Two bosons and an impurity in a one-dimensional trap

Two identical bosons A of mass 2 and an atom B of mass 1 move on a continuous line, each in a harmonic trap with ħ = ω = 1. Pairs repel by gδ(x − x′), with g(AA) = 2 and g(AB) = 0.5. E is the second level of odd parity of the internal motion, without the centre of mass's ½.

Bounds are rounded outwards (lower ones down, upper ones up). Gaps come from the printed numbers.

In mass-scaled coordinates this is a plane oscillator, where a pair of reduced mass μ makes a δ line of strength γ = g√μ: 2√1 = 2.0000 for AA and 0.5√(2/3) = 0.40825 for AB. Each ordering fills a wedge of angle φ, with cos²φ = 1 × (2/3)/2² = 1/6 (65.905°) for AAB and cos²φ = (2/3) × (2/3)/1² = 4/9 (48.190°) for ABA. Free levels are 2, 4, 4, 6, 6, 6, 8, 8, …, and hard cores on all three pairs give 3 + 180°/65.905° in AAB, so 4 ≤ E ≤ 5.732.

In the free states with (3, 0) and (1, 2) quanta along and across AA, √π V = 2.0000 × [[1, 0], [0, 1/2]] + 2 × 0.40825 × [[0.1782, −0.1403], [−0.1403, 77/144]] ≈ [[2.146, −0.115], [−0.115, 1.437]], with eigenvalues 1.419 and 2.164, so first order estimates 4 + 1.419/√π = 4.801.

Weinstein weakens each line by letting it act on only n Hermite modes. With G their free resolvent, each negative eigenvalue of 1/γ + G(ε) is a level lifted above ε. Take ε = 4.06 and the mode x exp(−x²/2), which leaves 2.56 for the motion across. On one line G = Γ(−1.03)/2Γ(−0.53) = −4.6342. Between lines whose directions differ by θ, √π G = Σⱼ C(2j, j) 4⁻ʲ cos²ʲ⁻¹θ (cos²θ − 2j sin²θ)/(2j + 2 − ε):
AA and AB, θ = 65.905°: √(1/6) × [−1/2.06 + (3/4)/0.06 − (19/96)/1.94 − (145/3456)/3.94 − 0.00823/5.94 + …], so the whole series gives G = 2.7410
AB and the other AB, θ = 180° − 48.190°: −√(4/9) × [−1/2.06 + (1/3)/0.06 − (8/27)/1.94 − (130/729)/3.94 − (70/729)/5.94 + …], so G = −1.8226.
On AA and the normalized sum of the AB modes (whose coupling to AA gains √2), 1/γ + G = [[0.5000 − 4.6342, 3.8764], [3.8764, 2.4495 − 4.6342 − 1.8226]], with eigenvalues −7.95 and −0.194. Of three free levels under 4.06, one can stay, so E ≥ 4.06. At 4.11, [[−1.987, 2.028], [2.028, −0.912]] lifts one of three, too few.

Rayleigh–Ritz with polynomials in each wedge's polar coordinates gives upper bounds. Gaps are relative to the shift from 4, about 0.609.
n | trial functions | lower | upper | gap | time
1 | hard cores | 4.06 | 5.74 | 276% | 70 ms
2 | 12 | 4.60 | 4.98 | 62% | 90 ms
4 | 40 | 4.60877 | 4.60908 | 0.051% | 0.097 s
8 | 84 | 4.609010 | 4.609043 | 0.0054% | 0.13 s
16 | 180 | 4.6090375 | 4.6090423 | 0.00079% | 0.25 s
32 | 288 | 4.60904147 | 4.60904226 | 0.00013% | 0.58 s
So 4.60904147 ≤ E ≤ 4.60904226. Eight modes give 4.051 without AA (whose trial ⟨V⟩ is 0.305) and 4.437 without AB (whose trial ⟨V⟩ is 0.104).

The same methods enclose the other low levels of this symmetry.
level | free | bounds (lower at n = 8) | all cores hard
lowest | 2 | [2.692511, 2.692523] | 1 + 180°/65.905° ≈ 3.731 in AAB
third | 4 | [4.739161, 4.739165] | 1 + 360°/65.905° ≈ 6.462 in AAB
fourth | 6 | [6.538984, 6.539026] | 5 + 180°/65.905° ≈ 7.731 in AAB
fifth | 6 | [6.570490, 6.570516] | 3 + 360°/65.905° ≈ 8.462 in AAB
sixth | 6 | [6.707050, 6.707058] | 1 + 360°/48.190° ≈ 8.470 in ABA

Scaling all couplings:
g(AA), g(AB) | lower at n = 16 | upper
0.2, 0.05 | 4.0786319 | 4.0786320
1, 0.25 | 4.3564707 | 4.3564716
4, 1 | 4.895329 | 4.895346
20, 5 | 5.438283 | 5.438335